Two-sided bounds on the ionization energies of HAlO

HAlO is linear, in the order H–Al–O along z. It has Al–H = 1.57 Å and Al–O = 1.60 Å. Ĥ is the Coulomb Hamiltonian of 10 electrons (12 more are frozen) in 9 orbitals: 5σ² 6σ² 7σ² 2π⁴ of Hartree–Fock (RHF) in cc-pVDZ, and the 4 virtual combinations closest to the STO-3G space. Its rounded integrals define a finite-basis problem, not the continuum one. Energies are in eV, with totals counted from E(RHF) = −317.315 Eh. The Fock levels are 5σ −31.62 (85% on O), 6σ −15.36 (51% on H), 7σ −12.10 (75% on O), 2π −10.80 (86% on O), 3π 6.20 (86% on Al), 8σ 6.27 (58% on Al) and 9σ 19.72 (68% on Al). Percentages are uncertified weights of orbitals on atoms and, below, of vectors in excitations i → a of the RHF determinant (only the largest are listed).

ψ is the lowest of 1436 ¹A₁ states (in C₂v). Bound the vertical ionization energies I₁ ≤ I₂ ≤ …, counted within each symmetry, to ²B₂ and ²A₁ states of HAlO⁺ in the same orbitals, with trial spaces of up to n + 1 holes and n particles (1h, 2h1p, …) and sharp floors under higher levels. Bounds are rounded outwards. Widths are taken from the printed bounds; other table entries, intermediate steps and diagnostics use unrounded values.

As exceptions, the intervals for I + ε and comparisons between bounds come from the printed numbers. In the tables, the Ritz value θ₁ is an upper bound, and so is rounded up.

A converged Temple bound fixes ψ's energy at −2.3403. Counted from there, Ritz values θ_j are upper bounds on I_j. Let W be the Gram matrix of their residuals, with W₁₁ = σ₁². Let β_m be level m + 1, rounded down after an untimed diagonalization and proved by a Cholesky factorization, so that I_(m+1) ≥ β_m. If θ_m < β_m, the eigenvalues of the m×m matrix θ_j δ_jk − W_jk/√((β_m − θ_j)(β_m − θ_k)) are lower bounds on I₁ to I_m (Lehmann; Temple for m = 1).

²B₂ has 2200 states, beginning with 90% 2π hole, 72% 6σ 2π → 8σ, 69% 2π² → 3π and 36% 2π² → 3π, and β₁ = 18.24, β₂ = 20.18 and β₃ = 21.16. The bare 2π hole has θ = 10.800 + 2.340, and 50% of its variance is from 2h1p terms; its largest part is 23% 2π² → 3π. At 3h2p, θ₁ = 10.128, θ₂ = 18.706, W₁₁ = 14.09, W₂₂ = 17.27 and |W₁₂| = 0.5030. Temple gives I₁ ≥ 10.128 − 14.09/(18.24 − 10.128) ≈ 8.39. For m = 2 the diagonal is 10.128 − 14.09/10.052 = 8.73 and 18.706 − 17.27/1.474 = 6.99, and the coupling 0.5030/√(10.052×1.474) = 0.131, so I₁ ≥ 6.97 and I₂ ≥ 8.73.
space | size | ms | θ₁ | σ₁ | I₁ ≥ (m = 1) | I₁ ≥ (m = 2) | I₁ ≥ (m = 3) | I₂ without β₁
1h | 1 | 5 | 13.15 | 11.5 | −12.58 | – | – | –
2h1p | 26 | 13 | 10.76 | 5.65 | 6.49 | – | – | ≤ 20.47
3h2p | 200 | 16 | 10.13 | 3.75 | 8.39 | 6.97 | – | [8.73, 18.71]
4h3p | 725 | 73 | 9.93 | 1.42 | 9.68 | 9.72 | 9.58 | [13.39, 18.40]
5h4p | 1475 | 480 | 9.900 | 0.560 | 9.861 | 9.868 | 9.871 | [18.01, 18.26]
6h5p | 2000 | 1500 | 9.8965 | 0.127 | 9.8944 | 9.8948 | 9.8949 | [18.2447, 18.2478]
At 5h4p, m = 3 is 1.3 times as tight as Temple. At 3h2p, m = 2 is 1.8 times looser than Temple.

²A₁ has 2308 states, beginning with 89% 7σ hole, 83% 6σ hole, 50% 6σ 2π → 3π and 49% 7σ 2π → 3π, and β₁ = 14.46, β₂ = 19.43 and β₃ = 19.93. The bare 7σ hole has θ = 12.104 + 2.340, and 54% of its variance is from 2h1p terms; its largest part is 24% 7σ 2π → 3π. At 2h1p, Temple gives I₁ ≥ 11.866 − 5.517²/(14.46 − 11.866) ≈ 0.13.
space | size | ms | θ₁ | σ₁ | I₁ ≥ (m = 1) | I₁ ≥ (m = 2) | I₁ ≥ (m = 3) | I₂ without β₁
1h | 3 | 16 | 14.45 | 11.5 | −8178 | −34.23 | – | [−10.63, 17.71]
2h1p | 37 | 15 | 11.87 | 5.52 | 0.13 | −16.59 | – | [8.00, 16.79]
3h2p | 229 | 20 | 11.29 | 3.65 | 7.09 | 9.65 | – | [11.98, 14.67]
4h3p | 767 | 82 | 11.10 | 1.57 | 10.36 | 10.79 | −5.45 | [13.47, 14.56]
5h4p | 1541 | 620 | 11.074 | 0.650 | 10.948 | 11.022 | 11.024 | [14.20, 14.49]
6h5p | 2079 | 1500 | 11.0695 | 0.194 | 11.0583 | 11.0649 | 11.0652 | [14.4586, 14.4678]
At 6h5p, m = 3 is 2.6 times as tight as Temple. At 4h3p, m = 3 is 22 times looser than Temple.

The best bounds, including those from β, compare with Koopmans' theorem (ε is the Fock level, as rounded) as follows, for the distinct tabulated levels enclosed to within 2 eV:
state | largest part | I | width/I | Koopmans' −ε | I + ε
1 ²B₂ | 90% 2π hole | [9.8949, 9.8965] | 0.016% | 10.80 | [−0.9051, −0.9035]
1 ²A₁ | 89% 7σ hole | [11.0652, 11.0695] | 0.039% | 12.10 | [−1.0348, −1.0305]
2 ²A₁ | 83% 6σ hole | [14.46, 14.4678] | 0.054% | 15.36 | [−0.9000, −0.8922]
2 ²B₂ | 72% 6σ 2π → 8σ | [18.2447, 18.2478] | 0.017% | – | –